22 + 4 unequal charges on the sphere S² with the Coulomb repulsion 1/r

26 classical particles lie on the unit sphere in ℝ³: 22 of kind A with charge q = 1 and 4 of kind B with charge q = 2. A pair at chord distance r has the energy qq′ times 1/r. Enclose the lowest total energy E₀.

Bounds are rounded outwards (lower ones down, upper ones up). Unless stated otherwise, gaps come from the printed bounds.

With t = x·y = 1 − r²/2, two unit charges have f(t) = 1/(2 − 2t)^(1/2). The zonal polynomials of S² are P₁ = t, P₂ = (3t² − 1)/2, P₃ = (5t³ − 3t)/2, P₄ = (35t⁴ − 30t² + 3)/8, … By the addition theorem, Σ_ij z_i z_j P_k(t_ij) ≥ 0 for any weights z.

First take z = q. Then any h = Σ c_k P_k ≤ f with c₁, c₂, … ≥ 0 gives E₀ ≥ [900c₀ − 38h(1)]/2, as Σq = 30 and Σq² = 38. That is the Delsarte–Yudin problem for M = 450/19 ≈ 23.684 equal particles. If their low multipoles vanished, a particle's partners would have Σ t^j = M⟨t^j⟩ − 1, with the uniform average ⟨t^j⟩, that is −1, 6.8947, −1, 3.7368, −1, 2.3835, … The best h of degree m touches f at the nodes t of their Gauss or Radau rule, with weights w, and proves 19 Σ w f. The table skips some m, and uses the unrounded t and w.
m | t (w) | f(t) | lower bound
1 | −0.044 (22.68) | 0.6920 | 298.2
2 | −1 (5.63), 0.272 (17.05) | 0.5000, 0.8287 | 321.9
3 | −0.600 (11.2), 0.499 (11.48) | 0.5589, 0.9988 | 336.8
4 | −1 (2.46), −0.334 (11.41), 0.598 (8.81) | 0.5000, 0.6122, 1.116 | 342.96
5 | −0.793 (6.05), −0.077 (9.8), 0.666 (6.84) | 0.5281, 0.6812, 1.224 | 346.46
7 | −0.893 (3.2), −0.472 (6.49), 0.138 (7.48), 0.707 (5.51) | 0.5139, 0.5828, 0.7616, 1.306 | 348.07

A single h touches f at the same t for all pairs, whatever their charges. Instead give pairs of the kinds a and b their own h_ab = c_ab + Σ G_k[a, b] P_k ≤ f. If the matrices G_k are positive semidefinite, each multipole term T_k = ½ Σ_ij q_i q_j G_k[a_i, a_j] P_k(t_ij) is nonnegative, and E is a constant plus Σ_pairs qq′(f − h_ab) + Σ T_k. A certificate of degree 4, checked in interval arithmetic, is
h_AA = 0.85059 + 0.5974 P₁ + 0.3728 P₂ + 0.2063 P₃ + 0.0803 P₄
h_AB = 0.84489 + 0.5689 P₁ + 0.3355 P₂ + 0.1671 P₃ + 0.0556 P₄
h_BB = 0.83729 + 0.5418 P₁ + 0.302 P₂ + 0.136 P₃ + 0.0385 P₄
The G_k pass an exact positivity test, with determinants 2.4×10⁻⁵, 2.5×10⁻⁵, 0.00013, 1.9×10⁻⁷. The constant is qq′c_ab for each pair, less ½q² Σ_k G_k[a, a] for each particle:
E₀ ≥ 231 × 0.85059 + 176 × 0.84489 + 24 × 0.83729 − 11 × 1.2568 − 8 × 1.0183 = 343.31069.

Semidefinite programs give the best certificates. The middle columns are the dual optimum's nearest shell with at least 0.05 partners, as t (partners), and are uncertified.
degree | A around A | A around B | B around B | lower bound | seconds
1 | −0.026 (21) | −0.061 (22) | −0.098 (3) | 298.3 | 0.07
2 | 0.297 (16.09) | 0.248 (15.62) | 0.195 (2.77) | 322.0 | 0.1
4 | 0.633 (8.38) | 0.561 (7.76) | 0.481 (1.82) | 343.34 | 0.2
6 | 0.743 (5.16) | 0.641 (6.33) | 0.523 (1.01) | 348.496 | 0.3
9 | 0.759 (4.28) | 0.672 (6.47) | 0.014 (1.3) | 349.242 | 0.4
15 | 0.762 (4.19) | 0.671 (6.49) | 0.029 (1.26) | 349.269 | 0.7
24 | 0.762 (4.19) | 0.672 (6.48) | 0.029 (1.27) | 349.270 | 1.4

The best of 800 numerical descents (point group C1) has its nearest pairs in these ranges (up to four in a row).
pairs | t (partners) | energy of all such pairs
A around A | 0.8 to 0.65 (4.73), 0.51 to −0.97 (16.27) | 196.677
A around B | 0.7 to 0.64 (4), 0.31 (0.25), 0.24 to −0.04 (6.25), −0.21 to −0.29 (1.5) | 130.560
B around B | 0.57 to 0.55 (2), −0.06 (0.5), −0.37 (0.5) | 22.235
So 349.270 ≤ E₀ ≤ 349.472. Relative to the correlation energy (the 81.53 saved over random positions), the gap is 1.7% with a single h of degree 7, and with matrices 63% at degree 1, 34% at 2, 7.5% at 4, 1.2% at 6, 0.28% at 9, 0.25% at 15 and 0.25% at 24.

From unrounded values, the last gap comes from f − h on AA pairs (32%), f − h on BB pairs (14%), T₉ (8%), T₈ (8%) and other terms, each no larger (38% in all). In the degree-24 certificate, the top eigenvectors of G₁, G₂, …, times the charges, weight a B 1.85, 1.7, 1.51, 1.27, 0.97, 0.58, 0.06 times as much as an A, against the charge ratio 2.